Choosing moments to bound the energy of cyclobutenedione in the Pariser–Parr–Pople model

The molecule is C₄H₂O₂, with the SMILES O=C1C=CC1=O. Its six heavy atoms, numbered in that order, have one π orbital each, and the six bonds are 1–2–3–4–5–6 and 2–5. The Hamiltonian is H = −t Σ hᵢⱼ + Σ εᵢnᵢ + U Σ nᵢ↑nᵢ↓ + Σ Vᵢⱼ(nᵢ − 1)(nⱼ − 1), where hᵢⱼ = Σσ (c†ᵢσ cⱼσ + h.c.) hops along a bond. Here t = 2.4 eV and U = 11.13 eV. The site energy εᵢ is −4 eV on oxygens 1 and 6, and 0 elsewhere. The geometry is idealized as flat, with bonds of 1.4 Å, regular rings and radial bonds from the rings. The last sum has each pair of atoms once. At r Å apart, Vᵢⱼ is the Mataga–Nishimoto form U/(1 + Ur/14.4) rounded to 0.01 eV, which at the shortest distances gives 5.35 eV at 1.40 Å, 4.40 eV at 1.98 Å and 3.71 eV at 2.59 Å.

E₀ is the lowest energy of this finite lattice model with six π electrons. Which of nine families of constraints raise a lower bound on it most cheaply?

Bounds are rounded outwards (lower ones down, upper ones up), and in the table of candidates, shares between 1.5% and 2% are rounded down. Unless stated otherwise, gaps and percentages come from the printed numbers.

The Hückel levels are −6.333, −4.887, −3.158, 0.551, 0.691 and 5.136 eV, so six free electrons close a shell below a gap of 3.709 eV, at a total of −28.76 eV. With the interaction, the best determinant found, which breaks spin symmetry with |n↑ − n↓| up to 0.57, gives E₀ ≤ −17.966 eV, and a Lanczos vector of spin 0 over 400 determinants gives E₀ ≤ −19.375 eV. Their difference, 1.409 eV, serves as the correlation energy.

A ground state makes the matrix ⟨A†B⟩ positive semidefinite for A, B in any list of operators, and has ⟨A†(Σnᵢ − 6)⟩ = 0, so the least ⟨H⟩ under these conditions is a lower bound. The first list has 1, cᵢσ, nᵢ, nᵢ↑nᵢ↓, cᵢ↑cᵢ↓, the spins Sᵢ and their adjoints. Averaging over spin rotations and the symmetry (1↔6, 2↔5, 3↔4) leaves 66 unknown moments, and the bound is −25.299 eV. No state has the optimal moments found. They make atom 2 empty, single and double with probabilities p₀ = 0.000, p₁ = 1.000 and p₂ = 0.000, for which Cauchy–Schwarz limits √(⟨h₁₂⟩² + ⟨h₂₃⟩² + ⟨h₂₅⟩²) to √(8p₁)(√p₀ + √p₂) = 0.00, yet they have √(1.742² + 0.775² + 0.603²) = 2.00.

At atom 2 the equations of motion are
  [c₂↑, H] = −2.4c₁↑ − 2.4c₃↑ − 2.4c₅↑ + 11.13n₂↓c₂↑ + φc₂↑,
  [n₂↓c₂↑, H] = 11.13n₂↓c₂↑ + φn₂↓c₂↑ − 2.4(n₂↓c₁↑ − S⁻₂c₁↓ + c†₁↓c₂↑c₂↓) − 2.4(n₂↓c₃↑ − S⁻₂c₃↓ + c†₃↓c₂↑c₂↓) − 2.4(n₂↓c₅↑ − S⁻₂c₅↓ + c†₅↓c₂↑c₂↓),
where φ = 5.35(n₁ − 1) + 5.35(n₃ − 1) + 5.35(n₅ − 1) + 4.4(n₄ − 1) + … is the potential of the other atoms.
They suggest some of these nine candidates, each taken together with adjoints, spin-rotated images and i ↔ j:
- Hubbard operators: nᵢ↓cᵢ↑ on the 6 atoms
- bond hops: c†ᵢσ cⱼσ′ on the 6 bonds
- bond pairs: cᵢσ cⱼσ′ on the 6 bonds
- spin-dressed electrons: Sᶻᵢcⱼ↑ + S⁻ᵢcⱼ↓ on the 6 bonds
- pair-dressed holes: c†ⱼ↓cᵢ↑cᵢ↓ on the 6 bonds
- spin twists: Sᵢ×Sⱼ on the 6 bonds
- distant charge dressings: nᵢcₖ↑ on the 6 pairs i, k two bonds apart
- two-site density matrices: ρ ⪰ 0 on the 6 bonds
- stationarity conditions: ⟨[H, A†B]⟩ = 0, true of any eigenstate, for A and B of the form cᵢ↑ or nᵢ↓cᵢ↑

Each round tries every candidate left. The table gives the share of the remaining gap that it closes, and in brackets the moments that it adds. Of those that close at least 2% and a third of the round's largest share, the best per added moment is kept. A row ends when its family is kept. We stop after six rounds. Figures for sets whose bounds aren't printed use unrounded values.

candidate | round 1 | round 2 | round 3 | round 4 | round 5 | round 6
Hubbard operators | 77% (24) | 69% (14)
bond hops | 74% (72) | 59% (66) | 30% (66)
bond pairs | 45% (36) | 15% (30) | 0% (30) | 11% (18) | 22% (18)
spin-dressed electrons | 0% (62) | 46% (52) | 29% (76) | 42% (64)
pair-dressed holes | 52% (54) | 26% (48) | 7% (72) | 10% (64) | 23% (94) | 19% (86)
spin twists | 0% (9) | 10% (9) | 0% (9) | 4% (25) | 1.5% (17) | 3% (17)
distant charge dressings | 0% (61) | 4% (61) | 25% (70) | 16% (58) | 23% (106) | 20% (106)
two-site density matrices | 39% (10)
stationarity conditions | 0% (27) | 0% (27) | 0% (27) | <0.1% (25) | <0.1% (25) | 0.2% (25)

round | added | moments | largest block | seconds for the kept set | E₀ ≥ | gap/correlation energy
1 | two-site density matrices | 76 | 6 | 0.1 | −23.014 | 258%
2 | Hubbard operators | 90 | 6 | 0.1 | −20.492 | 79%
3 | bond hops | 156 | 12 | 0.2 | −20.153 | 55%
4 | spin-dressed electrons | 220 | 12 | 0.2 | −19.829 | 32%
5 | bond pairs | 238 | 12 | 0.3 | −19.731 | 25%
6 | pair-dressed holes | 324 | 18 | 0.4 | −19.665 | 21%

The spin-dressed electrons work together with the two-site density matrices: they raise the bound by under 0.001 eV in round 1, but by 1.680 eV in round 2. Once the Hubbard operators are in, the gain from bond hops falls from 2.143 eV to 0.339 eV. Leaving one family out of the final set multiplies its gap by 1.04 (two-site density matrices), 1.54 (Hubbard operators), 2.4 (bond hops), 2.0 (spin-dressed electrons), 1.21 (bond pairs) and 1.23 (pair-dressed holes).

Here are some uncertified moments of the optima found, beside the symmetry-averaged trial state's. Spin correlations are left out where the energy needn't fix them yet.

moment | round 1 | round 2 | round 6 | trial state
⟨n₁⟩ | 1.146 | 1.218 | 1.260 | 1.264
⟨n₂⟩ | 0.860 | 0.826 | 0.812 | 0.804
⟨n₃⟩ | 0.994 | 0.956 | 0.927 | 0.932
⟨n₁↑n₁↓⟩ | 0.180 | 0.261 | 0.300 | 0.306
⟨n₂↑n₂↓⟩ | 0.039 | 0.099 | 0.094 | 0.091
⟨n₃↑n₃↓⟩ | 0.048 | 0.102 | 0.106 | 0.113
⟨h₁₂⟩ | 1.517 | 1.501 | 1.510 | 1.561
⟨h₂₃⟩ | 0.991 | 0.823 | 0.740 | 0.686
⟨h₂₅⟩ | 0.786 | 0.619 | 0.595 | 0.526
⟨h₃₄⟩ | 1.181 | 1.287 | 1.361 | 1.434
⟨S₁·S₂⟩ | – | – | −0.378 | −0.395
⟨S₂·S₃⟩ | – | – | −0.117 | −0.087
⟨S₂·S₅⟩ | – | – | −0.059 | −0.044
⟨S₃·S₄⟩ | – | – | −0.379 | −0.399

With the multipliers checked in interval arithmetic, the families kept give −19.665 ≤ E₀ ≤ −19.375 eV.